Local energies of the spin-½ XX bond-alternating chain with a field along z

Each cell n ∈ ℤ has spins aₙ and bₙ of length ½ (ħ = 1), and

H = Σₙ [aˣₙbˣₙ + aʸₙbʸₙ + 0.5 (bˣₙaˣₙ₊₁ + bʸₙaʸₙ₊₁) − 0.5 (aᶻₙ + bᶻₙ)].

Bound the ground-state energy per cell, e, by Barta's inequality with Jastrow functions.

Bounds are rounded outwards (lower ones down, upper ones and ⟨H⟩ up), but a fraction's decimal after ≈ is rounded to the nearest. Gaps come from the printed bounds.

Turning every aₙ by π about z leaves no positive off-diagonal element. The ground state is then nonnegative, so for any ψ > 0, e is an average of the local energy Hψ/ψ per cell over configurations, and at least its minimum. A pattern lists the sites in the order a₁, b₁, a₂, … and repeats.

For ψ = 1 the local energy is −0.5 on ↑↑, −0.75 on ↑↓, 0.5 on ↓↓, −0.625 on ↑↑↑↓ and −2/3 on ↑↑↑↓↑↓, and a search of all patterns finds nothing lower than −0.75.

For ψ = Πₙ u^(2 aᶻₙbᶻₙ), lowering aᶻₙ and raising bᶻₙ multiplies ψ by 1; lowering bᶻₙ and raising aᶻₙ₊₁, by u^(−2aᶻₙ + 2bᶻₙ₊₁) (with the values before the move).

pattern | local energy | at u = 2/3
↑↑ | −0.5 | −0.5000
↑↓ | −0.5 − 0.25u² | −0.6111
↓↓ | 0.5 | 0.5000
↑↑↑↓ | −0.625 | −0.6250
↑↑↑↓↑↓ | −7/12 − (1/12)u² | −0.6204
↑↑↓↑↑↓ | −2/3 | −0.6667

Each piece of the local energy depends on at most four consecutive spins, so a configuration is a path through overlapping words, and the lowest is a cycle. The table shows a few, including the lowest from a search of them all, the pattern ↑↑↓↑↑↓, so e ≥ −2/3 ≈ −0.6667.

For ψ = Πₙ u^(2 aᶻₙbᶻₙ) v^(2 (aᶻₙaᶻₙ₊₁ + bᶻₙbᶻₙ₊₁)) w^(2 bᶻₙaᶻₙ₊₁), lowering aᶻₙ and raising bᶻₙ multiplies ψ by v^(−2aᶻₙ₋₁ + 2bᶻₙ₋₁ − 2aᶻₙ₊₁ + 2bᶻₙ₊₁) w^(−2bᶻₙ₋₁ + 2aᶻₙ₊₁); lowering bᶻₙ and raising aᶻₙ₊₁, by u^(−2aᶻₙ + 2bᶻₙ₊₁) v^(−2bᶻₙ₋₁ + 2aᶻₙ − 2bᶻₙ₊₁ + 2aᶻₙ₊₂).

pattern | local energy | at u = 9/11, v = 23/24, w = 5/6
↑↑ | −0.5 | −0.5000
↑↓ | −0.5v⁻⁴w² − 0.25u²v⁻⁴ | −0.6101
↓↓ | 0.5 | 0.5000
↑↑↑↓ | −0.625 | −0.6250
↑↑↑↓↑↓ | −1/6 − 0.25v⁻² − (1/6)v⁻²w² − (1/12)u²v⁻² | −0.6256
↑↑↓↑↑↓ | −1/6 − 0.5v² | −0.6259

With words of six spins, the search finds no cycle below the pattern ↑↑↓↑↑↓, so e ≥ −721/1152 ≈ −0.6259.

A matrix-product state of bond dimension 32 gives e ≤ −0.5945. Each row below optimizes one factor for every product of z components of its type, but for the conserved total, whose factor affects only ⟨H⟩ and is tuned for that. Distances count places in the order above. The factors printed above were simplified, so a row of the same type can do better. A gap is the distance to −0.5945 as a fraction of |e| ≈ 0.5945.

products | factors | e ≥ | gap | some lowest patterns | ⟨H⟩ in ψ | time without ⟨H⟩
one site | 1 | −0.75 | 26% | ↑↓, ↓↑ | −0.541 | 0.01 s
pairs, distance ≤ 1 | 3 | −2/3 | 12% | ↑↓, ↓↑, ↑↑↓↑↑↓ | −0.546 | 0.02 s
pairs, distance ≤ 2 | 5 | −0.62501 | 5.1% | ↑↑↑↓, ↑↑↓↑, ↑↑↑↓↑↓ | −0.562 | 0.02 s
pairs, distance ≤ 3 | 7 | −0.608 | 2.3% | ↑↑↑↑↓↓, ↑↑↑↓↑↓, ↑↑↑↓↓↑ | −0.582 | 0.02 s
pairs, distance ≤ 4 | 9 | −0.608 | 2.3% | ↑↑↑↑↓↓, ↑↑↑↓↑↓, ↑↑↑↓↓↑ | −0.582 | 0.02 s
pairs, distance ≤ 5 | 11 | −0.605 | 1.8% | ↑↑↑↑↑↑↓↓↓↓ | −0.5887 | 0.1 s
pairs, distance ≤ 6 | 13 | −0.6017 | 1.2% | ↑↑↑↑↑↑↓↓↓↓, ↑↑↑↓↑↑↑↓↑↓, ↑↑↑↓↑↑↓↑↑↓ | not computed | 0.6 s
degree ≤ 4, distance ≤ 2 | 7 | −0.62501 | 5.1% | ↑↑↑↓, ↑↑↓↑, ↑↑↑↓↑↑↓↑↑↓ | −0.559 | 0.04 s
degree ≤ 4, distance ≤ 3 | 15 | −0.608 | 2.3% | ↑↑↓↓, ↑↑↑↑↓↓, ↑↑↑↓↑↓ | −0.570 | 0.1 s

So local energies and that state give −0.6017 ≤ e ≤ −0.5945. The lower bound comes from the optimized factors of the row “pairs, distance ≤ 6”, by a separate certificate that is not printed. For comparison, locally translation-invariant density matrices on eight spins give e ≥ −0.6007 (0.3 s). Altogether, with those density matrices, −0.6007 ≤ e ≤ −0.5945.